Building a superpotential for a Woods–Saxon well, one function at a time

In the continuum in three dimensions, H = −21∇² + V(r), in MeV and fm, with V(r) = −50/(1 + e^((r − 5.5)/0.8)). Bound the lowest level E with ℓ = 2 and with ℓ = 4 by factorizing H. Errors are relative to the binding energy.

Bounds are rounded outwards (lower ones down, upper ones up). Errors come from the printed numbers, unless stated otherwise.

For ℓ = 2 and any φ(r), let A = d/dr − 3/r + φ. On reduced radial functions H = 21A†A + L, where L = V + 21(φ′ + 6φ/r − φ²), so E ≥ inf L (Barta), as A†A ≥ 0. If the solution of Au = 0 has a finite norm and energy, it gives the upper bound ⟨L⟩. Maximizing inf L is a convex problem. Of 27 candidate terms, each step adds the one that does best and can be rounded and proved in interval arithmetic, with near ties going to the shorter formula. A few of the others, picked by rank, are compared with it, using unrounded and uncertified optima. The tables give each step's bounds, L at a few radii, and the time to round and prove the lower bound. Errors are measured from the middle of the node count's interval.

1. Alone, r/(100 + r²) leaves an error of 12%. Using r e^(−0.01r²) instead would make it 1.1 times as large, and using r e^(−0.1r) instead would make it 1.2 times as large. With φ = 24r/(100 + r²), L = −50/(1 + e^(1.25r − 6.875)) + 3528/(100 + r²) − 13104r²/(100 + r²)² ≥ −28.6, tightest at r ≈ 4.1. Here u = r³ (100 + r²)⁻¹².
2. Adding r/(25 + r²) removes 32% of the error. That gain would be 99% as large with r e^(−0.04r²), under 1% with 1/√r and under 1% with a constant. With φ = 35r/(100 + r²) − 4.6r/(25 + r²), L = −50/(1 + e^(1.25r − 6.875)) − 676.2/(25 + r²) + 5145/(100 + r²) − 251.16r²/(25 + r²)² + 6762r²/((100 + r²)(25 + r²)) − 27195r²/(100 + r²)² ≥ −27.6, tightest at r ≈ 3.8. Here u = r³ (25 + r²)^(2.3) (100 + r²)^(−35/2).
3. Adding r e^(−0.01r²) removes 33% of the error. That gain would be 90% as large with r e^(−0.2r), under 1% with 1/√r and under 1% with a constant. With φ = 27r/(100 + r²) − 7.6r/(25 + r²) + 0.192r e^(−0.01r²), φ′ = −27(10 + r)(r − 10)/(100 + r²)² + 7.6(5 + r)(r − 5)/(25 + r²)² + 0.00384(50 − r²)e^(−0.01r²) and L ≥ −26.9, tightest at r ≈ 0, 4.2 and 10.
4. Adding r e^(−0.25r²) removes 76% of the error. That gain would be 99% as large with r/(4 + r²). With φ = −8r/(100 + r²) − 16r/(25 + r²) + 0.7842r e^(−0.01r²) + 0.21r e^(−0.25r²), φ′ = 8(10 + r)(r − 10)/(100 + r²)² + 16(5 + r)(r − 5)/(25 + r²)² + 0.015684(50 − r²)e^(−0.01r²) + 0.105(2 − r²)e^(−0.25r²) and L ≥ −25.8, tightest at r ≈ 2.8, 4.5 and 8.1.

A validated node count gives −25.4477 < E < −25.4476.
step | lower | error | upper | error | L(2) | L(2.9) | L(3.9) | L(4.9) | L(7) | time
1 | −28.6 | 12% | −24.94 | 2.0% | −20.3 | −25.0 | −28.4 | −26.0 | −11.9 | 10 ms
2 | −27.6 | 8.5% | −24.91 | 2.1% | −25.5 | −26.6 | −27.5 | −24.5 | −13.5 | 30 ms
3 | −26.9 | 5.7% | −25.379 | 0.27% | −24.6 | −25.0 | −26.6 | −25.7 | −19.5 | 50 ms
4 | −25.8 | 1.4% | u ∉ L² | – | −24.30 | −25.78 | −25.59 | −25.63 | −24.44 | 80 ms

Refitting without one term multiplies the final unrounded error by 1.1 (r/(100 + r²)), 8.2 (r/(25 + r²)), 5.9 (r e^(−0.01r²)) and 4.0 (r e^(−0.25r²)). At step 4 the dual optimum (uncertified), the lowest-energy distribution that these terms can't rule out, puts probabilities 0.375, 0.610 and 0.015 at r ≈ 2.67, 4.54 and 8.04. Its ⟨r⟩ ≈ 3.89 and ⟨V⟩ ≈ −41.7 compare with the true 3.89 and −41.5.

For ℓ = 4, L = V + 21(φ′ + 10φ/r − φ²).

1. Alone, r/(25 + r²) leaves an error of 82%. Using r e^(−0.2r) instead would make it about the same, and using 1/(20 + r) instead would make it 1.2 times as large. With φ = 11r/(25 + r²), L = −50/(1 + e^(1.25r − 6.875)) + 2541/(25 + r²) − 3003r²/(25 + r²)² ≥ −12.53, tightest at r ≈ 4.6. Here u = r⁵ (25 + r²)^(−11/2).
2. Adding r e^(−0.04r²) removes 37% of the error. That gain would be 48% as large with r/(400 + r²). With φ = 17r/(25 + r²) − 0.3r e^(−0.04r²), L = −69.3e^(−0.04r²) + 0.504r²e^(−0.04r²) − 50/(1 + e^(1.25r − 6.875)) − 1.89r²e^(−0.08r²) + 3927/(25 + r²) + 214.2r²e^(−0.04r²)/(25 + r²) − 6783r²/(25 + r²)² ≥ −10.45, tightest at r ≈ 4.6 and 12. Here u = r⁵ (25 + r²)^(−17/2) exp(−3.75e^(−0.04r²)).
3. Adding r e^(−0.2r) removes 22% of the error. That gain would be 82% as large with r e^(−0.0025r²). With φ = −21r/(25 + r²) − 0.45r e^(−0.04r²) + 2.2r e^(−0.2r), φ′ = 21(5 + r)(r − 5)/(25 + r²)² + 0.018(2r² − 25)e^(−0.04r²) + 0.44(5 − r)e^(−0.2r) and L ≥ −9.66, tightest at r ≈ 4.4.

A validated node count gives −6.875 < E < −6.874.
step | lower | error | upper | error | L(2) | L(3.7) | L(4.7) | L(5.9) | L(8) | time
1 | −12.53 | 82% | −5.48 | 20% | 23.96 | −7.02 | −12.51 | −5.61 | 2.18 | 10 ms
2 | −10.45 | 52% | −6.52 | 5.2% | 16.12 | −6.68 | −10.37 | −5.17 | −4.47 | 50 ms
3 | −9.66 | 41% | u ∉ L² | – | 18.49 | −8.01 | −9.29 | −4.48 | −6.52 | 80 ms

At step 3 the dual optimum (uncertified), the lowest-energy distribution that these terms can't rule out, puts probabilities 0.853, 0.132 and 0.015 at r ≈ 4.42, 9.43 and 29.9. Its ⟨r⟩ ≈ 5.46 and ⟨V⟩ ≈ −33.9 compare with the true 4.81 and −33.2.

These factorizations alone put the excitation energy between 15.7 and 19.3.